Moment hierarchy for the spin-1/2 Heisenberg model on the kagome lattice

Spins 1/2 sit on the infinite kagome lattice (3.6.3.6). Its 2D cell has three sites (A1 to A3), and A2(0,1) is A2 shifted by (0,1) cells. Each cell's six bonds are equivalent, with J = 1: A1–A2, A1–A2(0,1), A1–A3, A1–A3(−1,1), A2–A3, A2–A3(−1,0).
H = Σ J Sᵢ·Sⱼ counts each bond once, with ħ = 1. Bound the ground-state energy per site, e.

Bounds and proved ranges are rounded outwards (lower ends down, upper ends up), and a tiny safety margin can shift even round values. Gaps and percentages come from the printed numbers.

Let c be the mean of ⟨S·S⟩ over the bonds. Then e = 2c. Adding angular momenta shows 3c ≥ −3/4 on a triangle (A1, A2, A3). Multiplying by 2/3 gives e ≥ −0.5000.

Any state bounds e from above. These repeat a unit along the given cell vectors, perhaps with commuting or disjoint gates on top, so that interval arithmetic can evaluate them on the infinite lattice.
optimized unit | repeated by | e ≤
three unentangled spins | (1,0) (0,1) | −0.25 + 10⁻⁶
three spins with 6 commuting gates exp(−iθSᶻSᶻ), one a bond, in local axes | (1,0) (0,1) | −0.3769
one 14-site and one 10-site cluster | (2,0) (2,−4) | −0.3870
two 12-site clusters joined by three 4-site and two 3-site gates | (2,−2) (1,3) | −0.4178

The matrix ⟨P†Q⟩ over any list of operators is positive semidefinite in every state. A ground state averaged over symmetries keeps its energy, so entries can be equated under translations and 12 point operations, and many vanish or coincide by spin symmetries and time reversal. Optimizing over the remaining entries, or moments, is a semidefinite program, whose dual certificate is verified in interval arithmetic. The list is centred on A1, with 1 included, and reach is the sum of an operator's sites' distances from the centre, in bonds. For example, with A1, A2, A3 as sites 0 to 2, the matrix's real part, summed over components, includes
P \ Q | S₀ | S₁ | S₂ | iS₀×S₁ | iS₀×S₂
S₀ | 3/4 | c | c | −c | −c
S₁ | c | 3/4 | c | c | 0
S₂ | c | c | 3/4 | 0 | c
iS₀×S₁ | −c | c | 0 | 3/8 − (1/2)c | (1/2)c
iS₀×S₂ | −c | 0 | c | (1/2)c | 3/8 − (1/2)c

rung | operators added (how many) | moments | e ≥ | relative gap to −0.4178 | seconds
1 | Sᵢ to reach 1 (5) | 3 | −0.7501 | 80% | <0.1
2 | Sᵢ to reach 6 (95) | 68 | −0.7501 | 80% | <0.1
3 | Sᵢ·Sⱼ on bonds to reach 8 (76) | 156 | −0.5001 | 20% | 0.1
4 | Sᵢ×Sⱼ on bonds to reach 9 (104) | 396 | −0.5001 | 20% | 0.7
5 | rank-2 SᵢSⱼ on bonds to reach 8 (76) | 396 | −0.5001 | 20% | 0.8
6 | products of spins two steps apart to reach 4 (114) | 1033 | −0.4904 | 17% | 3
7 | three-spin products to reach 3 (56) | 1363 | −0.4666 | 12% | 4
8 | Sᵢ·Sⱼ on bonds to reach 15 (272); rank-2 SᵢSⱼ on bonds to reach 16 (300); products of spins two steps apart to reach 9 (582); three-spin products to reach 6 (168) | 5719 | −0.4623 | 11% | 180
Rank 2 is the symmetric traceless part of the tensor product, and pairs two steps apart get all three products. Three-spin products live on connected triples, as Sᵢ(Sⱼ·Sₖ) and Sᵢ·(Sⱼ×Sₖ). The levels of a triangle require 3c ≥ −0.75, but rungs 1 and 2 have −1.125 and −1.125. Rung 3 has −0.750.

Starting from rung 7's −0.4666, each group of operators is either dropped or extended by one shell, and the extensions' gains were used to choose rung 8:
operators | e ≥ if dropped | next reach (how many) | moments | e ≥ if extended
Sᵢ | −0.4687 | 7 (125) | 1500 | −0.4666
Sᵢ·Sⱼ on bonds | −0.4678 | 9 (104) | 1431 | −0.4665
Sᵢ×Sⱼ on bonds | −0.4705 | 10 (118) | 1445 | −0.4666
rank-2 SᵢSⱼ on bonds | −0.4666 | 9 (104) | 1431 | −0.4666
products of spins two steps apart | −0.4711 | 5 (186) | 1605 | −0.4654
three-spin products | −0.4904 | 4 (88) | 1619 | −0.4656
Dropping three-spin products costs most, 0.0238 or 49% of that rung's gap. Of the extensions that were run, that of products of spins two steps apart gains most, 0.0012 or 2.5% of that rung's gap. Adding Sᵢ·Sⱼ on bonds gained 0.25 at first, but only 0.0012 of that is lost by dropping them now.

Rung 8 raises the −0.5000 worked out above to −0.4623, with a separate certificate that isn't printed. So −0.4623 ≤ e ≤ −0.4178, which is 0.1678 to 0.2123 below the unentangled state's −0.25. Diagonalizing 18 sites with periods (2,−2) (1,2) gives an uncertified −0.4471. Minimizing and maximizing a mean under rung 7 and e ≤ −0.4178 bounds it too.
symmetry-averaged mean | rung 8, uncertified | proved range
S·S on A1–A2(1,0) (2 steps) | 0.022 | −0.147 to 0.227
S·S on A1–A1(0,1) (2 steps) | 0.044 | −0.146 to 0.226
S·S on A1–A1(1,0) (3 steps) | −0.037 | ≥ −0.402
S·S on A1–A2(−1,0) (3 steps) | 0.024 | −0.206 to 0.203
S·S on A1–A1(1,1) (4 steps) | 0.003 | ≥ −0.350

At other values of the spin S, rung 7 and a state with commuting gates, its repeating unit and angles chosen afresh for each row, give these bounds, beside the rung's uncertified means, all divided by S²:
S | e/S² ≥ | e/S² ≤ | relative gap | c | S·S on A1–A2(1,0)
1 | −1.5010 | −1.2568 | 19% | −0.75 | 0.26
3/2 | −1.3314 | −1.1717 | 14% | −0.67 | 0.27
2 | −1.2466 | −1.1288 | 10% | −0.62 | 0.28
5/2 | −1.1961 | −1.1031 | 8.4% | −0.60 | 0.29
3 | −1.1625 | −1.0859 | 7.1% | −0.58 | 0.30